A lower bound worked in full for OBCHO with C–O2 at 2.4 Å, (4e, 4o)

The model geometry is planar Cs, with these bond lengths in Å: B–O1 1.20; B–C 1.58; C–O2 1.20; C–H 1.11. Angles: O1–B–C 180°, O2–C–B 121°, H–C–B 118°. From there C–O2 is set to 2.4 Å, the pieces moving rigidly. H is the Coulomb Hamiltonian of 4 electrons in the 4 natural orbitals of a ¹A′ CASSCF/cc-pVDZ solution, with 12 inner orbitals (11 a′, 1 a″) kept full.

Orbitals (Cs labels; main atomic weights):
1 (a′): σ(C–O2); O2 2p 54%, C 2p 35%
2 (a″): π(C–O2); O2 2p 52%, C 2p 44%
3 (a″): π*(C–O2); C 2p 48%, O2 2p 48%
4 (a′): σ*(C–O2); O2 2p 46%, C 2p 39%

With E_pq = Σ_σ a†_pσ a_qσ, and leaving out the constant energy of the nuclei and inner orbitals, H = Σ h_pq E_pq + ½ Σ (pq|rs)(E_pq E_rs − δ_qr E_ps). The integrals below, rounded to whole millihartrees (mEh), define this finite model, whose lower bounds say nothing about the continuum. Those not related to them by permutation symmetry are zero.
h₁₁ = −1757, h₂₂ = −1616, h₃₃ = −1582, h₄₄ = −1645, h₁₄ = 188, h₂₃ = 266
(11|11) = 486, (22|22) = 440, (33|33) = 447, (44|44) = 511, (11|22) = 422, (11|33) = 421, (11|44) = 493, (22|33) = 443, (22|44) = 434, (33|44) = 436
(12|12) = 21, (13|13) = 19, (14|14) = 229, (23|23) = 238, (24|24) = 22, (34|34) = 23
(11|14) = −62, (11|23) = −77, (12|13) = −1, (12|34) = 22, (13|24) = 20, (14|22) = −58, (14|23) = 196, (14|33) = −49, (14|44) = −52, (22|23) = −80, (23|33) = −67, (23|44) = −67, (24|34) = 1

Enclose its lowest singlet energy E by a trial state and a certificate short enough to check.

Energy bounds are rounded outwards (lower ones down, upper ones up), and floors on eigenvalues and the certificate's constant are rounded down. Gaps come from the printed energies.

The determinant Φ with occupations |2200⟩ has E₀ = 2h₁₁ + 2h₂₂ + (11|11) + (22|22) + 4(11|22) − 2(12|12) = −4174. These orthogonal functions have its spin:
E₃₂²Φ/2, with coupling to Φ (23|23) = 238, lies −2h₂₂ + 2h₃₃ − (22|22) + (33|33) − 4(11|22) + 4(11|33) + 2(12|12) − 2(13|13) = 75 above it
E₄₁²Φ/2, with coupling to Φ (14|14) = 229, lies −2h₁₁ + 2h₄₄ − (11|11) + (44|44) − 4(11|22) + 4(22|44) + 2(12|12) − 2(24|24) = 295 above it
E₃₁²E₄₂²Φ/4, with coupling to Φ 0
E₃₁E₄₂Φ, with squared norm 4 and coupling to Φ 4(13|24) − 2(14|23) = −312
On Φ and these, H − E₀ has the lower triangle [0; 238, 75; 229, 0, 295; 0, 229, 238, 376; −312, −436, −436, −312, 34]. The coefficients 1, −1.06, −0.68, 0.47, −0.21 give E ≤ −4174 − 1017.0694/2.9833 ≤ −4514.92. Full CI, which is numerically exact, gives E ≤ −4533.158, so the correlation energy E₀ − E is 359.158 mEh.

On 4 electrons, H is a sum over pairs of K = (h + h′)/3 + v, where h and h′ act on the pair's two electrons and v is their repulsion. A singlet has on average 3 singlet and 3 triplet pairs. Each costs at least K's lowest eigenvalue for its spin (the D condition). The normalized pair 11 has 2×(−1757)/3 + 486 = −685.3, and 12 has (−1757 − 1616)/3 + 422 ± 21. Here are K's blocks, as rounded lower triangles, each with a floor on its eigenvalues that was proved by exact elimination.
Singlet 11, 14, 22, 23, 33, 44: [−685.3; 0.9, −412.0; 21.0, 0, −637.3; −1.4, 42.0, 12.3, −385.0; 19.0, 0, 238.0, 30.6, −607.7; 229.0, 15.1, 22.0, 1.4, 23.0, −585.7] ≥ −870.4
Singlet 12, 13, 24, 34: [−681.3; 10.7, −673.0; 4.7, 218.0, −631.0; 216.0, 13.7, 22.7, −616.7] ≥ −876.5
Triplet 12, 13, 24, 34: [−723.3; 12.7, −711.0; −4.7, −174.0, −675.0; −176.0, −13.7, 20.7, −662.7] ≥ −877.3
Triplet 14, 23: [−870.0; 2.0, −861.0] ≥ −870.5
So E ≥ −3×876.5 − 3×877.3 = −5261.4, a gap of 203% of the correlation energy.

Holes give the Q condition. The full shell has the Fock elements F₁₁ = −1757 + 486 + 2×422 − 21 + 2×421 − 19 + 2×493 − 229 = 1132, F₂₂ = −1616 + 440 + 2×422 − 21 + 2×443 − 238 + 2×434 − 22 = 1141, F₃₃ = −1582 + 447 + 2×421 − 19 + 2×443 − 238 + 2×436 − 23 = 1185, F₄₄ = −1645 + 511 + 2×493 − 229 + 2×434 − 22 + 2×436 − 23 = 1318, F₁₄ = −140 and F₂₃ = −169, and the energy tr(h + F) = −1824. Its 4 holes have −F for h and the same repulsion, and form 3 singlet and 3 triplet pairs.
Singlet 11, 14, 22, 23, 33, 44: [−268.7; −21.7, −94.7; 21.0, 0, −320.7; −1.4, 42.0, −33.5, −94.3; 19.0, 0, 238.0, −15.1, −343.0; 229.0, −7.5, 22.0, 1.4, 23.0, −367.7] ≥ −570.6
Singlet 12, 13, 24, 34: [−314.7; −21.7, −332.3; −11.3, 218.0, −363.7; 216.0, −2.3, −9.7, −375.3] ≥ −573.6
Triplet 12, 13, 24, 34: [−356.7; −19.7, −370.3; 11.3, −174.0, −407.7; −176.0, 2.3, −11.7, −421.3] ≥ −574.9
Triplet 14, 23: [−552.7; 2.0, −570.3] ≥ −570.6
So E ≥ −1824 − 3×573.6 − 3×574.9 = −5269.5, a gap of 205%.

Subtracting squares first does better. Let γ_pq = ⟨E_pq⟩ and Γ_pq,rs = Σ_στ ⟨a†_pσ a†_qτ a_sτ a_rσ⟩ = Γ_qp,sr = Γ_rs,pq in a real state, so that ⟨H⟩ = Σ h_pq γ_pq + ½ Σ (pr|qs) Γ_pq,rs. ‖B‖² is ⟨B†B⟩ summed over any spin components, and P†_pq = a†_p↑a†_q↓ + a†_q↑a†_p↓ (one term if p = q).
s₁ = ‖E₁₄ + 0.74E₂₃ + 0.72E₃₂ + 0.57E₄₁‖² = 0.3249γ₁₁ + 0.5184γ₂₂ + 0.5476γ₃₃ + γ₄₄ + 1.3249Γ₁₄,₄₁ + 1.066Γ₂₃,₃₂ + 1.14Γ₁₁,₄₄ + 2.2836Γ₁₂,₄₃ + 2.3008Γ₁₃,₄₂ + 1.0656Γ₂₂,₃₃
s₂ = ‖P†₂₃ − 0.77P†₂₂ − 0.67P†₃₃‖² = 3.0418 − 1.5929γ₂₂ − 1.4489γ₃₃ + 2.88γ₂₃ + 0.29645Γ₂₂,₂₂ + Γ₂₃,₂₃ + Γ₂₃,₃₂ + 0.22445Γ₃₃,₃₃ − 1.54Γ₂₂,₂₃ + 0.5159Γ₂₂,₃₃ − 1.34Γ₂₃,₃₃
s₃ = ‖P†₁₄ − 0.6P†₁₁ − 0.52P†₄₄‖² = 2.6304 − 1.36γ₁₁ − 1.2704γ₄₄ + 2.24γ₁₄ + 0.18Γ₁₁,₁₁ + Γ₁₄,₁₄ + Γ₁₄,₄₁ + 0.1352Γ₄₄,₄₄ − 1.2Γ₁₁,₁₄ + 0.312Γ₁₁,₄₄ − 1.04Γ₁₄,₄₄

In ⟨H⟩ − 155s₁ − 16.8s₂ − 22.3s₃, these coefficients change:
constant: −3.0418×16.8 − 2.6304×22.3 ≥ −109.77
γ₁₁: −1757 − 0.3249×155 + 1.36×22.3 ≈ −1777.03
γ₂₂: −1616 − 0.5184×155 + 1.5929×16.8 ≈ −1669.59
γ₃₃: −1582 − 0.5476×155 + 1.4489×16.8 ≈ −1642.54
γ₄₄: −1645 − 155 + 1.2704×22.3 ≈ −1771.67
γ₁₄: 376 − 2.24×22.3 ≈ 326.05
γ₂₃: 532 − 2.88×16.8 ≈ 483.62
Γ₁₁,₁₁: 243 − 0.18×22.3 ≈ 238.99
Γ₁₄,₁₄: 493 − 22.3 = 470.7
Γ₁₄,₄₁: 229 − 1.3249×155 − 22.3 ≈ 1.34
Γ₂₂,₂₂: 220 − 0.29645×16.8 ≈ 215.02
Γ₂₃,₂₃: 443 − 16.8 = 426.2
Γ₂₃,₃₂: 238 − 1.066×155 − 16.8 = 55.97
Γ₃₃,₃₃: 223.5 − 0.22445×16.8 ≈ 219.73
Γ₄₄,₄₄: 255.5 − 0.1352×22.3 ≈ 252.49
Γ₁₁,₁₄: −124 + 1.2×22.3 = −97.24
Γ₁₁,₄₄: 229 − 1.14×155 − 0.312×22.3 ≈ 45.34
Γ₁₂,₄₃: 392 − 2.2836×155 ≈ 38.04
Γ₁₃,₄₂: 392 − 2.3008×155 ≈ 35.38
Γ₁₄,₄₄: −104 + 1.04×22.3 ≈ −80.81
Γ₂₂,₂₃: −160 + 1.54×16.8 ≈ −134.13
Γ₂₂,₃₃: 238 − 1.0656×155 − 0.5159×16.8 ≈ 64.16
Γ₂₃,₃₃: −134 + 1.34×16.8 ≈ −111.49
Sharing each, unrounded, among its equal moments gives new integrals, and a new K.
Singlet 11, 14, 22, 23, 33, 44: [−706.72; 8.09, −710.86; 21.00, 0, −683.02; −1.41, 42.00, 19.15, −621.87; 19.00, 0, 64.16, 35.16, −655.57; 45.34, 19.71, 22.00, 1.41, 23.00, −676.14] ≥ −742.02
Singlet 12, 13, 24, 34: [−705.87; 2.60, −699.86; −3.66, 39.69, −691.09; 39.02, 5.34, 14.60, −679.07] ≥ −742.04
Triplet 12, 13, 24, 34: [−747.87; 4.60, −737.86; 3.66, 4.31, −735.09; 0.98, −5.34, 12.60, −725.07] ≥ −750.02
Triplet 14, 23: [−713.54; 2.00, −733.81] ≥ −734.01
So E ≥ −109.77 − 3×742.04 − 3×750.02 = −4585.95, a gap of 15%, and with the short trial state −4585.95 ≤ E ≤ −4514.92.

What each square buys, with the weights optimized afresh each time:
square | E ≥ with those up to it | E ≥ with all but it
s₁ | −4617.9 | −5234
s₂ | −4616.0 | −4617.9
s₃ | −4585.8 | −4616.0

A semidefinite program over all squares of aa, a†a† and a†a (DQG) certifies −4537.61 (a gap of 1.2%, in 0.06 s). Adding T1 and T2′, the sums of two squares of cubic operators whose three-electron terms cancel, gives −4533.498 (a gap of 0.095%, in 0.1 s).